Barta's bound for the Heisenberg model on a 16-site fragment of the honeycomb lattice

For 16 spins 1/2, H = Σ Sᵢ·Sⱼ over 17 bonds: 1–3, 2–6, 3–4, 3–7, 4–8, 5–6, 5–9, 6–10, 7–11, 8–9, 8–12, 9–13, 10–14, 11–12, 11–15, 13–14, 14–16. Bound the lowest energy E with total Sᶻ = 0, and the step from E to the lowest energy with Sᶻ = 1.

Bounds are rounded outwards (lower ones down, upper ones up) unless marked “about”. Errors and the step's range come from the printed bounds.

Rotating the sublattice {1,4,6,7,9,12,14,15} by π about z (Marshall) makes every exchange element −1/2, so E ≥ min Hψ/ψ for any ψ > 0 on the 12,870 configurations with 8 spins down. By Lieb–Mattis the ground state has spin (8 − 8)/2 = 0, so E is its energy. If a counts antiparallel bonds, ψ = 1 has Hψ/ψ = 4.25 − a. As a is at most 17 and averages 17×2×8×8/(16×15) = 136/15, −12.75 ≤ E ≤ −4.816.

Take ψ = tᵃ with t = 1.35. Exchanging an antiparallel bond's spins adds −½t^(the change in a) to the diagonal energy. The worst configuration at each a:
a | configurations | down spins of the worst | Hψ/ψ
17 | 2 | {1,4,6,7,9,12,14,15} | −4.25 − ½(4t⁻² + 12t⁻³ + t⁻⁴) ≥ −7.937
15 | 16 | {1,4,6,7,9,11,12,14} | −3.25 − ½(t² + 2t⁻¹ + 3t⁻² + 8t⁻³ + t⁻⁴) ≥ −7.502
14 | 116 | {1,4,6,7,8,9,14,15} | −2.75 − ½(t³ + 1 + 4t⁻¹ + 3t⁻² + 5t⁻³) ≥ −7.801
13 | 384 | {1,2,4,9,10,11,12,14} | −2.25 − ½(2t + 4 + 4t⁻¹ + 2t⁻³ + t⁻⁴) ≥ −7.639
12 | 920 | {1,2,7…11,14} | −1.75 − ½(4t + 4 + 4t⁻¹) ≥ −7.932
11 | 1672 | {1,2,7…11,13} | −1.25 − ½(t³ + 3t + 3 + 4t⁻¹) ≥ −7.487
10 | 2280 | {1,4,5,6,10,11,12,14} | −0.75 − ½(t³ + t² + 3t + 3 + 2t⁻¹) ≥ −7.158
9 | 2436 | {1,5…11} | −0.25 − ½(2t³ + t² + 2t + 2 + 2t⁻¹) ≥ −6.713
8 | 2202 | {3…7,10,11,14} | 0.25 − ½(2t³ + 2t² + 2t + 2) ≥ −6.383
7 | 1576 | {1,5,6,8…12} | 0.75 − ½(3t³ + 2t² + t + 1) ≥ −5.939
6 | 788 | {3…10} | 1.25 − ½(4t³ + 2t²) ≥ −5.494
5 | 376 | {1,2,3,4,6,8,10,12} | 1.75 − ½(t⁴ + 4t³) ≥ −4.832
4 | 84 | {1…6,8,9} | 2.25 − ½(4t³) ≥ −2.671
3 | 16 | {1,2,3,4,7,8,11,12} | 2.75 − ½(t⁴ + 2t²) ≥ −0.734
1 | 2 | {1,3,4,7,8,11,12,15} | 3.75 − ½(t⁴) ≥ 2.089
So E ≥ −7.937. Raising t worsens the row a = 12, and lowering it a = 17. Numerically, those values of a hold 18% and 12% of the true state's weight.

For comparison, H is the sum of the stars of 1, 2 and 3 bonds around {1,4,6,7,9,12,14,15}, with the minima −(1 + 2)/4, −(2 + 2)/4 and −(3 + 2)/4, so E ≥ −2×0.75 − 3×1 − 3×1.25 = −8.25.

The eigenvector certifies −6.80880 ≤ E ≤ −6.80879. Barta's and Rayleigh's bounds, each optimized, with parameters counted after symmetry and errors relative to that upper end:
  tᵃ (1 parameter): −7.933 (17%) and −6.604 (3.0%)
  a factor per bond (5 parameters): −7.431 (9.1%) and −6.661 (2.2%)
  + pairs at distance 2 (12 parameters, 0.2 s): −7.302 (7.2%) and −6.721 (1.3%)
  + all pairs (26 parameters, 0.3 s): −7.063 (3.7%) and −6.762 (0.69%)
Rayleigh's best t is about 1.569, and at its unrounded value Barta's bound is about −9.0.

With 7 spins down, such functions give [−7.047, −6.728]. So by them alone the singlet–triplet gap lies between −7.047 + 6.762 = −0.285 and −6.728 + 7.063 = 0.335, which doesn't even show its sign. That sector's eigenvector certifies [−6.77971, −6.77970], and the two eigenvectors narrow the difference to [0.02908, 0.0291].